Two-dimensional LiHe⁴⁺ at a bond length of 0.15 in a trap: a moment bootstrap for the energy, and which identities to add

An electron moves in the xz plane around two fixed nuclei on the z axis: A, of charge 3, at z = −0.075, and B, of charge 2, at z = 0.075. Its distances are a from A, b from B and r from the origin. A harmonic trap of frequency 8 is centred on the origin. E is the ground-state energy. In atomic units, without the constant Coulomb energy between A and B,
  H = −∇²/2 + V, with V = −3/a − 2/b + 32r².
A large variational calculation gives E ≈ −33.4208 (computed). The task is to prove a lower bound without a basis set.

Use the elliptic coordinates λ = 20(a + b)/3 and μ = 20(a − b)/3, and let p = λ² − μ², so that λ ≥ 1, −1 ≤ μ ≤ 1 and V = 9(−1 + λ² + μ²)/50 − 200λ/(3p) + 40μ/(3p). The lowest state is unique and has no nodes, so it is a function of λ and μ. With Δ = ∇²,
  |∇λ|² = 1600(λ² − 1)/(9p), |∇μ|² = 1600(1 − μ²)/(9p), ∇λ·∇μ = 0, Δλ = 1600λ/(9p), Δμ = −1600μ/(9p).

Let ψ be the lowest state, ⟨X⟩ the mean of X with weight |ψ|², and g = ∇ ln ψ. For any function f, ⟨f(H − E)⟩ = 0, which after integrating by parts reads
  ⟨f|g|²/2 + f(V − E) − Δf/4⟩ = 0.
For any vector field Y, integrating by parts gives
  ⟨Y·g + div Y/2⟩ = 0,
where div(h∇v) = ∇h·∇v + hΔv. Here Y and ∇f must stay bounded near the charges, have no jumps, and grow at most like a power, so that no boundary term is left. The bootstrap keeps a few of these identities, forgets that they come from a wave function, and allows any probability distribution of the configuration and of g that satisfies them. The bound is the lowest energy of any allowed distribution. An identity that this distribution already satisfies can't improve it alone. One that it violates may not either, if other distributions tie with it. To prove a bound, add the identities with multipliers, so that f and Y become sums. Completing the square in g gives
  ⟨f(V − E) − Δf/4 + div Y/2 − |Y|²/(2f)⟩ ≤ 0, provided that f ≥ 0.
So if the function in these brackets is nowhere negative with E₀ in place of E, then (E − E₀)⟨f⟩ ≥ 0, and E ≥ E₀. “Proved” means that this was verified rigorously for all configurations by Bernstein subdivision. Proved bounds are rounded down, and the gaps and their percentages come from the bounds and E as printed. Limits are for ε → 0⁺, and a vanishing probability can still add to a mean that is large there. The distributions are rounded, so they meet even the kept identities only to within about 3% of their terms.

Each round scans a list of 28 simple identities for single additions, taking each f with its matching Y. It also looks for groups, by adding all the identities up to some degree and, if they gain, dropping the least useful in turn. It sets aside additions that gain too little, are numerically doubtful, or would bring more than 6 new identities or 17 in all. Of the rest it keeps the one with the largest estimate of ln(old gap/new gap)/(n + 1), even if another has a better bound. Here n is the number of identities added, and the gap is to the computed E. Any other additions shown are picked afterwards, and only if their bounds are worse and don't nearly tie. The tests on the distributions also come afterwards, and play no part in the choice.

Start with (1) and (2):
  (1) f = 1: ⟨|g|²⟩/2 + 9⟨−1 + λ² + μ²⟩/50 − 200⟨λ/p⟩/3 + 40⟨μ/p⟩/3 − E = 0.
  (2) Y = ∇λ: ⟨∇λ·g⟩ + 800⟨λ/p⟩/9 = 0.
With f = 1 and Y = 0.9∇λ, E ≥ −68 is proved, which leaves a gap of 35 to the computed E.
The allowed distribution with the lowest energy is about this one (computed), which no wave function has:
  probability 1 at λ = 3, μ = −1 (on the axis, 0.15 from A), with g = −0.9∇λ
  probability 2.9ε at λ = 1, μ = ε − 1 (at A), with g = −0.9∇λ

Round 1. Some of the candidate identities, tested on this distribution with E = −68:
  (3) Y = μ∇μ: ⟨μ∇μ·g⟩ + 800⟨1/p⟩/9 − 1600⟨μ²/p⟩/9 = 0.
    Here the left side is 0 + 140 − 280 ≈ −140.
  (4) Y = ∇μ: ⟨∇μ·g⟩ − 800⟨μ/p⟩/9 = 0.
    Here the left side is 0 + 140 ≈ 140.
  (5) Y = λ∇λ: ⟨λ∇λ·g⟩ + 1600⟨λ²/p⟩/9 − 800⟨1/p⟩/9 = 0.
    Here the left side is −480 + 458 − 140 ≈ −162.
  (6) Y = μ∇λ: ⟨μ∇λ·g⟩ + 800⟨λμ/p⟩/9 = 0.
    Here the left side is 160 − 162 ≈ −2.
Adding identities to those kept so far would give (computed):
  (3): E ≥ −41
  (3) and (4): E ≥ −36
  (5): no gain (meaning under about 1% of what is left to gain)
  (4): E ≥ −50
  (6): no gain
Keep (3) and (4). With f = 1 and Y = 0.6∇λ + (0.16 − 0.18μ)∇μ, E ≥ −35.8 is proved, which leaves a gap of 2.4.
The allowed distribution with the lowest energy is about this one (computed), which no wave function has:
  probability 0.81 at λ = 1.5, μ = −0.66 (0.063 from A), with g = −0.6∇λ − 0.279∇μ
  probability 0.19 at λ = 1.5, μ = 1 (on the axis, 0.038 from B), with g = −0.6∇λ + 0.02∇μ

Round 2. Some of the candidate identities, tested on this distribution with E = −35.8:
  (7) f = μ: ⟨μ|g|²⟩/2 + 400⟨μ/p⟩/9 − 200⟨λμ/p⟩/3 + 40⟨μ²/p⟩/3 + 9⟨μ(−1 + λ² + μ²)⟩/50 − E⟨μ⟩ = 0.
    Here the left side is −6.9 − 6.3 + 14.3 + 4.6 − 0.09 − 12.3 ≈ −6.7.
  (6) as above.
    Here the left side is 19.0 − 19.0 ≈ 0.0.
  (5) as above.
    Here the left side is −120 + 239 − 53 ≈ 66.
Adding identities to those kept so far would give (computed):
  (6) and (7): E ≥ −35.16
  (5): E ≥ −34.44
Keep (5). With f = 1 and Y = (0.5736 + 0.019λ)∇λ + (0.158 − 0.17μ)∇μ, E ≥ −34.47 is proved, which leaves a gap of 1.0.
The allowed distribution with the lowest energy is about this one (computed), which no wave function has:
  probability 0.69 at λ = 1.38, μ = −0.66 (0.054 from A), with g = −0.6∇λ − 0.27∇μ
  probability 0.17 at λ = 5.1, μ = 1 (on the axis, 0.31 from B), with g = −0.671∇λ + 0.012∇μ
  probability 0.14 at λ = 1.37, μ = 1 (on the axis, 0.028 from B), with g = −0.6∇λ + 0.012∇μ

Round 3. Some of the candidate identities, tested on this distribution with E = −34.47:
  (8) Y = μ²∇μ: ⟨μ²∇μ·g⟩ + 1600⟨μ/p⟩/9 − 800⟨μ³/p⟩/3 = 0.
    Here the left side is −5.5 − 25.5 − 8.4 ≈ −39.4.
  (9) f = λ: ⟨λ|g|²⟩/2 − 400⟨λ/p⟩/9 − 200⟨λ²/p⟩/3 + 9⟨λ(−1 + λ² + μ²)⟩/50 + 40⟨λμ/p⟩/3 − E⟨λ⟩ = 0.
    Here the left side is 62.0 − 40.1 − 91.4 + 4.4 − 2.3 + 69.3 ≈ 1.9.
  (6) as above.
    Here the left side is −5.3 − 15.5 ≈ −20.8.
  (7) as above.
    Here the left side is 1.2 − 6.4 + 11.6 + 4.9 + 0.7 − 5.0 ≈ 7.0.
Adding identities to those kept so far would give (computed):
  (8): E ≥ −33.77
  (9): E ≥ −34.41
  (6): no gain
  (6) and (7): E ≥ −34.01
Keep (8). With f = 1 and Y = (0.565 + 0.0195λ)∇λ + (0.1677 − 0.175μ − 0.02μ²)∇μ, E ≥ −33.78 is proved, which leaves a gap of 0.36.
The allowed distribution with the lowest energy is about this one (computed), which no wave function has:
  probability 0.45 at λ = 1.38, μ = −0.78 (0.045 from A), with g = −0.592∇λ − 0.292∇μ
  probability 0.39 at λ = 1.39, μ = 0.69 (0.053 from B), with g = −0.592∇λ − 0.037∇μ
  probability 0.16 at λ = 5.3, μ = −0.8 (0.34 from A), with g = −0.668∇λ − 0.295∇μ

Round 4. Some of the candidate identities, tested on this distribution with E = −33.78:
  (9) as above.
    Here the left side is 59.0 − 39.2 − 89.5 + 4.5 − 1.9 + 67.9 ≈ 0.8.
  (6) as above.
    Here the left side is 22.6 − 12.6 ≈ 10.0.
  (10) Y = μ³∇μ: ⟨μ³∇μ·g⟩ + 800⟨μ²/p⟩/3 − 3200⟨μ⁴/p⟩/9 = 0.
    Here the left side is 3.1 + 91.3 − 68.1 ≈ 26.3.
Adding identities to those kept so far would give (computed):
  (9): E ≥ −33.75
  (6): no gain
  (10): E ≥ −33.66
Keep (10). With f = 1 and Y = (0.5635 + 0.0196λ)∇λ + (0.1685 − 0.1773μ − 0.019μ² + 0.005μ³)∇μ, E ≥ −33.67 is proved, which leaves a gap of 0.25.
The allowed distribution with the lowest energy is about this one (computed), which no wave function has:
  probability 0.44 at λ = 1.39, μ = −0.4 (0.074 from A), with g = −0.591∇λ − 0.236∇μ
  probability 0.25 at λ = 1.39, μ = 0.8 (0.044 from B), with g = −0.591∇λ − 0.017∇μ
  probability 0.16 at λ = 5.4, μ = 0.8 (0.35 from B), with g = −0.669∇λ − 0.017∇μ
  probability 0.15 at λ = 1.4, μ = −1 (on the axis, 0.030 from A), with g = −0.591∇λ − 0.322∇μ

Round 5. Some of the candidate identities, tested on this distribution with E = −33.67:
  (11) f = λ²: ⟨λ²|g|²⟩/2 − 800⟨(λ² − 1)/p⟩/9 − 800⟨λ²/p⟩/9 − 200⟨λ³/p⟩/3 + 9⟨λ²(−1 + λ² + μ²)⟩/50 + 40⟨λ²μ/p⟩/3 − E⟨λ²⟩ = 0.
    Here the left side is 219 − 64 − 118 − 167 + 25 − 0.9 + 212 ≈ 106.
  (9) as above.
    Here the left side is 59.7 − 38.4 − 88.2 + 4.8 − 1.6 + 68.5 ≈ 4.8.
  (12) Y = λ²∇λ: ⟨λ²∇λ·g⟩ + 800⟨λ³/p⟩/3 − 1600⟨λ/p⟩/9 = 0.
    Here the left side is −662 + 666 − 153 ≈ −149.
  (13) Y = λμ∇μ: ⟨λμ∇μ·g⟩ + 800⟨λ/p⟩/9 − 1600⟨λμ²/p⟩/9 = 0.
    Here the left side is 4.6 + 76.7 − 82.8 ≈ −1.5.
  (14) Y = λ∇μ: ⟨λ∇μ·g⟩ − 800⟨λμ/p⟩/9 = 0.
    Here the left side is −12.5 + 10.4 ≈ −2.1.
Adding identities to those kept so far would give (computed):
  (9): E ≥ −33.645
  (11) and (12): E ≥ −33.564
  (13): no gain
  (14): no gain
Keep (11) and (12). Leaving one of them out would give, for example (computed):
  (11) alone: E ≥ −33.589
With f = 1 + 0.0002λ² and Y = (0.5553 + 0.027λ − 0.0016λ²)∇λ + (0.1685 − 0.177μ − 0.019μ² + 0.005μ³)∇μ, E ≥ −33.568 is proved, which leaves a gap of 0.15.
The allowed distribution with the lowest energy is about this one (computed), which no wave function has:
  probability 0.371 at λ = 1.27, μ = −0.4 (0.065 from A), with g = −0.587∇λ − 0.236∇μ
  probability 0.35 at λ = 3.44, μ = −1 (on the axis, 0.18 from A), with g = −0.628∇λ − 0.321∇μ
  probability 0.2 at λ = 1.27, μ = 0.8 (0.035 from B), with g = −0.587∇λ − 0.017∇μ
  probability 0.079 at λ = 1.27, μ = −1 (on the axis, 0.020 from A), with g = −0.587∇λ − 0.321∇μ

Round 6. Some of the candidate identities, tested on this distribution with E = −33.568:
  (15) Y = λ²∇μ: ⟨λ²∇μ·g⟩ − 800⟨λ²μ/p⟩/9 = 0.
    Here the left side is −14.9 + 43.5 ≈ 28.6.
  (16) Y = λ³∇λ: ⟨λ³∇λ·g⟩ + 3200⟨λ⁴/p⟩/9 − 800⟨λ²/p⟩/3 = 0.
    Here the left side is −1670 + 2150 − 360 ≈ 120.
  (17) f = λμ: ⟨λμ|g|²⟩/2 − 200⟨λ²μ/p⟩/3 + 40⟨λμ²/p⟩/3 + 9⟨λμ(−1 + λ² + μ²)⟩/50 − E⟨λμ⟩ = 0.
    Here the left side is −44.3 + 32.6 + 6.6 − 2.6 − 43.3 ≈ −51.0.
  (18) Y = λμ∇λ: ⟨λμ∇λ·g⟩ + 1600⟨λ²μ/p⟩/9 − 800⟨μ/p⟩/9 = 0.
    Here the left side is 140 − 87 + 9 ≈ 62.
  (19) f = λ³: ⟨λ³|g|²⟩/2 + 800⟨λ/p⟩/3 − 400⟨λ³/p⟩ − 200⟨λ⁴/p⟩/3 − 9⟨λ³⟩/50 + 40⟨λ³μ/p⟩/3 + 9⟨λ⁵⟩/50 + 9⟨λ³μ²⟩/50 − E⟨λ³⟩ = 0.
    Here the left side is 520 + 230 − 1010 − 400 − 3 − 20 + 30 + 3 + 520 ≈ −130.
  (6) as above.
    Here the left side is 43.3 − 17.4 ≈ 25.9.
  (9) as above.
    Here the left side is 57.6 − 38.2 − 88.9 + 2.7 − 2.6 + 68.1 ≈ −1.3.
Adding identities to those kept so far would give (computed):
  (15): no gain
  (17) and (18): no gain
  (16) and (19): E ≥ −33.502
  (6): no gain
  (9): E ≥ −33.563
Keep (16) and (19). Leaving one of them out would give, for example (computed):
  (16) alone: E ≥ −33.563
  (19) alone: E ≥ −33.562
With f = 1 − 0.0063λ² + 0.0018λ³ and Y = (0.5499 + 0.0289λ − 0.0068λ² + 0.0017λ³)∇λ + (0.16743 − 0.1756μ − 0.019μ² + 0.005μ³)∇μ, E ≥ −33.505 is proved, which leaves a gap of 0.084.
The allowed distribution with the lowest energy is about this one (computed), which no wave function has:
  probability 0.309 at λ = 1.26, μ = −0.41 (0.064 from A), with g = −0.583∇λ − 0.237∇μ
  probability 0.31 at λ = 2.88, μ = −0.36 (0.19 from A), with g = −0.623∇λ − 0.23∇μ
  probability 0.19 at λ = 1.25, μ = 0.8 (0.034 from B), with g = −0.582∇λ − 0.017∇μ
  probability 0.14 at λ = 3.27, μ = −1 (on the axis, 0.17 from A), with g = −0.634∇λ − 0.32∇μ
  probability 0.045 at λ = 1.14, μ = −1 (on the axis, 0.011 from A), with g = −0.58∇λ − 0.321∇μ
  probability 0.006 at λ = 8, μ = −1 (on the axis, 0.53 from A), with g = −0.801∇λ − 0.21∇μ

Round 7. Some of the candidate identities, tested on this distribution with E = −33.505:
  (9) as above.
    Here the left side is 59.0 − 38.2 − 89.2 + 2.7 − 2.2 + 69.6 ≈ 1.7.
  (20) Y = μ³∇λ: ⟨μ³∇λ·g⟩ + 800⟨λμ³/p⟩/9 = 0.
    Here the left side is 17.5 − 9.9 ≈ 7.6.
  (21) f = μ³: ⟨μ³|g|²⟩/2 − 800⟨μ/p⟩/3 + 400⟨μ³/p⟩ − 200⟨λμ³/p⟩/3 + 40⟨μ⁴/p⟩/3 − 9⟨μ³⟩/50 + 9⟨λ²μ³⟩/50 + 9⟨μ⁵⟩/50 − E⟨μ³⟩ = 0.
    Here the left side is −5.7 + 27.4 − 30.4 + 7.4 + 3.4 + 0.02 − 0.3 − 0.02 − 4.3 ≈ −2.5.
  (6) as above.
    Here the left side is 28.2 − 14.7 ≈ 13.5.
  (14) as above.
    Here the left side is −13.8 + 14.7 ≈ 0.9.
Adding identities to those kept so far would give (computed):
  (9), (20) and (21): E ≥ −33.468
  (6): no gain
  (14): no gain
Keep (9), (20) and (21). Leaving one of them out would give, for example (computed):
  (9) and (20) alone: E ≥ −33.492
  (9) and (21) alone: E ≥ −33.492
With f = 1 + 0.04λ − 0.01904λ² + 0.00285λ³ + 0.01μ³ and Y = (0.56806 + 0.04095λ − 0.0128λ² + 0.0023λ³ + 0.006μ³)∇λ + (0.173 − 0.18112μ − 0.0059μ² + 0.007μ³)∇μ, E ≥ −33.47 is proved, which leaves a gap of 0.049.
One more round was tried, but did not end in a better proved bound.

With 14 identities, the gap is 0.14% of the first one.